First stop band for sound in a laminate of three layers

Longitudinal waves cross an infinite laminate of period 1, obeying −(p u′)′ = λ w u with λ = (2πν)². Its layers have thicknesses d = 0.4, 0.2 and 0.4, moduli p = 10, 1 and 50, and densities w = 3, 5 and 3. Bound the frequencies ν₁ and ν₂ at the edges of the first gap.

Bounds are rounded outwards (lower ones down, upper ones up). Percentages come from the printed numbers, and those after “at least” are rounded down.

The edges are the two lowest antiperiodic eigenvalues λⱼ = 1/xⱼ, and by Hadamard's theorem the period's transfer matrix has (2 + tr T)/4 = Π(1 − λxⱼ). A layer with r = d/p, m = wd and φ² = λrm multiplies (u, pu′) by [[cos φ, r sin φ/φ], [−λm sin φ/φ, cos φ]]. The running product T is a power series with exact rational coefficients, shown here cut short and rounded:

through layer | r | m | T₁₁ | T₁₂ | T₂₁ | T₂₂
1 | 0.04 | 1.2 | 1 − 0.024λ + 0.000096λ² | 0.04 − 0.00032λ | −1.2λ + 0.0096λ² | 1 − 0.024λ + 0.000096λ²
2 | 0.2 | 1 | 1 − 0.364λ + 0.014083λ² | 0.24 − 0.015787λ | −2.2λ + 0.18693λ² | 1 − 0.164λ + 0.005816λ²
3 | 0.008 | 1.2 | 1 − 0.3864λ + 0.017357λ² | 0.248 − 0.018263λ | −3.4λ + 0.63621λ² | 1 − 0.4568λ + 0.026012λ²

The full, unrounded product has
(2 + tr T)/4 ≈ 1 − 0.2108 λ + 0.0108423 λ² − 0.000218412 λ³ + 2.32389×10⁻⁶ λ⁴ − 1.52511×10⁻⁸ λ⁵ + …

The xⱼ are the Green's operator's eigenvalues, all positive, and Newton's identities give its traces sₙ = Σ xⱼⁿ:
s₁ = Σr Σm/4 = 0.248×3.4/4 = 0.2108
s₂ ≈ 0.2108 s₁ − 0.0108423 × 2 ≈ 0.0227520
s₃ ≈ 0.2108 s₂ − 0.0108423 s₁ + 0.000218412 × 3 ≈ 0.00316580
s₄ ≈ 0.2108 s₃ − 0.0108423 s₂ + 0.000218412 s₁ − 2.32389×10⁻⁶ × 4 ≈ 0.000457412
s₅ ≈ 0.2108 s₄ − 0.0108423 s₃ + 0.000218412 s₂ − 2.32389×10⁻⁶ s₁ + 1.52511×10⁻⁸ × 5 ≈ 6.66536×10⁻⁵

Since x₁ ≤ s₁, ν₁ ≥ 0.346 (Lyapunov, Krein). The ratio sₙ/sₙ₋₁ bounds x₁ from below, being a weighted mean of the xⱼ. Likewise the roots of (s₃ − xs₂)(s₅ − xs₄) = (s₄ − xs₃)² are Ritz values, and bound x₁ and x₂ from below. From these s₂ to s₅, x² − 0.17785x + 0.0046426 ≈ 0, so x₁ ≥ 0.14606 and x₂ ≥ 0.0317. Each leaves less of s₅ for the other: x₁⁵ + x₂⁵ ≤ s₅, with x₂ ≤ x₁, gives x₁ ≤ 0.14613 and x₂ ≤ 0.0448. The exact traces confirm all four. Without rounding, in terms of ν = 1/(2π√x), and ending at other traces, against a true gap of about 0.4260 (uncertified, from the roots of 2 + tr T):

last trace | ν₁ | ν₂ | share of the gap proved
1 | ≥ 0.346 | ≥ 0.490 | none
2 | [0.409, 0.485] | ≥ 0.490 | 1.17%
3 | [0.415, 0.427] | ≥ 0.570 | 33.6%
4 | [0.4161, 0.4176] | [0.655, 1.197] | 55.7%
5 | [0.416350, 0.416433] | [0.759, 0.893] | 80.4%
6 | [0.4163650, 0.4163697] | [0.815, 0.853] | 93.6%
7 | [0.4163659, 0.4163663] | [0.8350, 0.8449] | 98.3%
8 | [0.4163660, 0.4163661] | [0.8405, 0.8430] | 99.6%
9 | [0.4163660, 0.4163661] | [0.84194, 0.84256] | 99.9%

Nine traces take 44 ms and forbid 0.4163661 < ν < 0.84194, a band 68% as wide as its central frequency. By their upper bounds, the two edges supply at least 69% and 16% of s₁, and 98% and 1.4% of s₃. The travel time is Σ√(rm) ≈ 0.219 + 0.447 + 0.0980, so Bragg's condition gives ν ≈ 0.654, inside the gap.